Nucleation of superconductivity at a surface in a reversing magnetic field

The linearized Ginzburg–Landau operator H = −∂²/∂x² + (−i∂/∂y − A(x))² + V(x) acts in the continuum half-plane, with ∂ψ/∂x = 0 at x = 0. The field B = A′ is −2 for 0 < x < 2, 0 for 2 < x < 2.5 and 1 for x > 2.5, and A(0) = 0. V is 0.5 for 2 < x < 2.5, and otherwise 0. Enclose E, the bottom of the spectrum.

Bounds are rounded outwards (lower ones down, upper ones up), and the least values of G and the parabolas' minima are rounded down. Gaps come from the printed numbers.

Here A = −2x, −4 and x − 6.5 in turn. For ψ = e^(iky)f(x), the potential for f is (A − k)² + V, with lowest level E(k).

From above, take f = −11 + 24x − 4x² on 0.5 < x < 5.5, and 0 elsewhere.
x | ∫f² | ∫f′² | ∫Af² | ∫A²f²
0.5 to 2 | 1359/5 | 312 | −17181/20 | 98613/35
2 to 2.5 | 3859/15 | 56/3 | −15436/15 | 61744/15
2.5 to 5.5 | 5688/5 | 336 | −17028/5 | 373536/35
The best k is ⟨A⟩ ≈ −3.17623, with energy 0.4000 + 10.5637 − 10.0884 + 0.0772 (the last from V), so E ≤ 0.953.

At k = −3.3, for any continuous F, expanding ∫(f′ + Ff)² ≥ 0 bounds E(k) by the least of G = F′ − F² + (A + 3.3)² + V.
x | F | G | least
0 to 0.5 | −2.72x | 8.17 − 13.2x − 3.3984x² | 0.720
0.5 to 1 | −1.56 + 0.4x | 8.8564 − 11.952x + 3.84x² | 0.744
1 to 1.5 | −2.2 + 1.04x | 7.09 − 8.624x + 2.9184x² | 0.718
1.5 to 2 | −2.14 + x | 7.3104 − 8.92x + 3x² | 0.680
2 to 2.5 | 0.34 − 0.24x | 0.6344 + 0.1632x − 0.0576x² | 0.682
2.5 to 3 | −1.86 + 0.64x | 7.4204 − 4.0192x + 0.5904x² | 0.676
3 to 3.5 | −2.34 + 0.8x | 5.5644 − 2.656x + 0.36x² | 0.678
3.5 to 4 | −2.34 + 0.8x | 5.5644 − 2.656x + 0.36x² | 0.665
4 to 4.5 | −2.18 + 0.76x | 6.2476 − 3.0864x + 0.4224x² | 0.660
above 4.5 | −3.26 + x | 0.6124 + 0.12x | 1.152
The boundary term has the right sign, as F(0) = 0 ≥ 0, so E(−3.3) ≥ 0.660, against an uncertified estimate of 0.823.

Outside −6.5 ≤ k ≤ 2.5, |A − k| ≥ 2.5 for 0 ≤ x ≤ 2.5. Any zero of A − k then has 2.5 magnetic lengths of uniform field on each side. Cut out with Neumann ends, that oscillator starts above 0.98|B|, and the potential is higher everywhere else, so E(k) ≥ 0.98. In between, E(k) − k² is a minimum of functions linear in k, so it's concave and lies above its chords. Fine step potentials bound E(k) at each node:
k | E(k) ≥ | parabola below E back to the last node (rounded) | its minimum
−6.5 | 8.948 | – | –
−3.7 | 0.916 | k² + 7.3314k + 14.3523 | 0.916 at −3.7
−3.3 | 0.823 | k² + 6.76750k + 12.26575 | 0.815 at −3.38
−3.2 | 0.826 | k² + 6.5300k + 11.4820 | 0.821 at −3.27
−3 | 0.854 | k² + 6.3400k + 10.8740 | 0.825 at −3.17
−2.6 | 0.938 | k² + 5.8100k + 9.2840 | 0.844 at −2.91
−2 | 0.994 | k² + 4.6933k + 6.3807 | 0.873 at −2.35
−1.5 | 0.999 | k² + 3.5100k + 4.0140 | 0.933 at −1.76
−1 | 0.999 | k² + 2.5000k + 2.4990 | 0.936 at −1.25
−0.5 | 0.999 | k² + 1.5000k + 1.4990 | 0.936 at −0.75
0 | 0.999 | k² + 0.5000k + 0.9990 | 0.936 at −0.25
0.6 | 0.999 | k² − 0.6000k + 0.9990 | 0.909 at 0.30
1.2 | 0.999 | k² − 1.8000k + 1.7190 | 0.909 at 0.90
1.8 | 0.999 | k² − 3.0000k + 3.1590 | 0.909 at 1.50
2.5 | 0.999 | k² − 4.3000k + 5.4990 | 0.876 at 2.15
The weakest stretch, −3.7 to −3.3, gives E ≥ 0.815.

Finite elements at k = −3.289 give E ≤ 0.823287. Adding nodes where the bound is weakest, with each E(k) bounded to five places:
nodes | weakest k | lower | gap/max abs(B) | seconds
2 | −1.56 | −16 | 8.4 | 0.5
4 | −3.37 | −0.9 | 0.86 | 0.8
7 | −3.59 | 0.50 | 0.16 | 1
11 | −1.50 | 0.747 | 0.038 | 2
16 | −3.27 | 0.8221 | 5.9e-4 | 3
19 | −3.29 | 0.823202 | 4.3e-5 | 4
With 19 nodes, the parabolas stay above the unrounded upper bound outside [−3.32, −3.2], so any minimizing k lies there.

At k = −3.289, ⟨x⟩ ≈ 2.85, ⟨(A − k)²⟩ ≈ 0.383 and E″ ≈ 0.92, and the regions hold 0.1763, 0.1603 and 0.6634 of the state (uncertified). The band dips at least 0.176 below the bulk Landau level 1.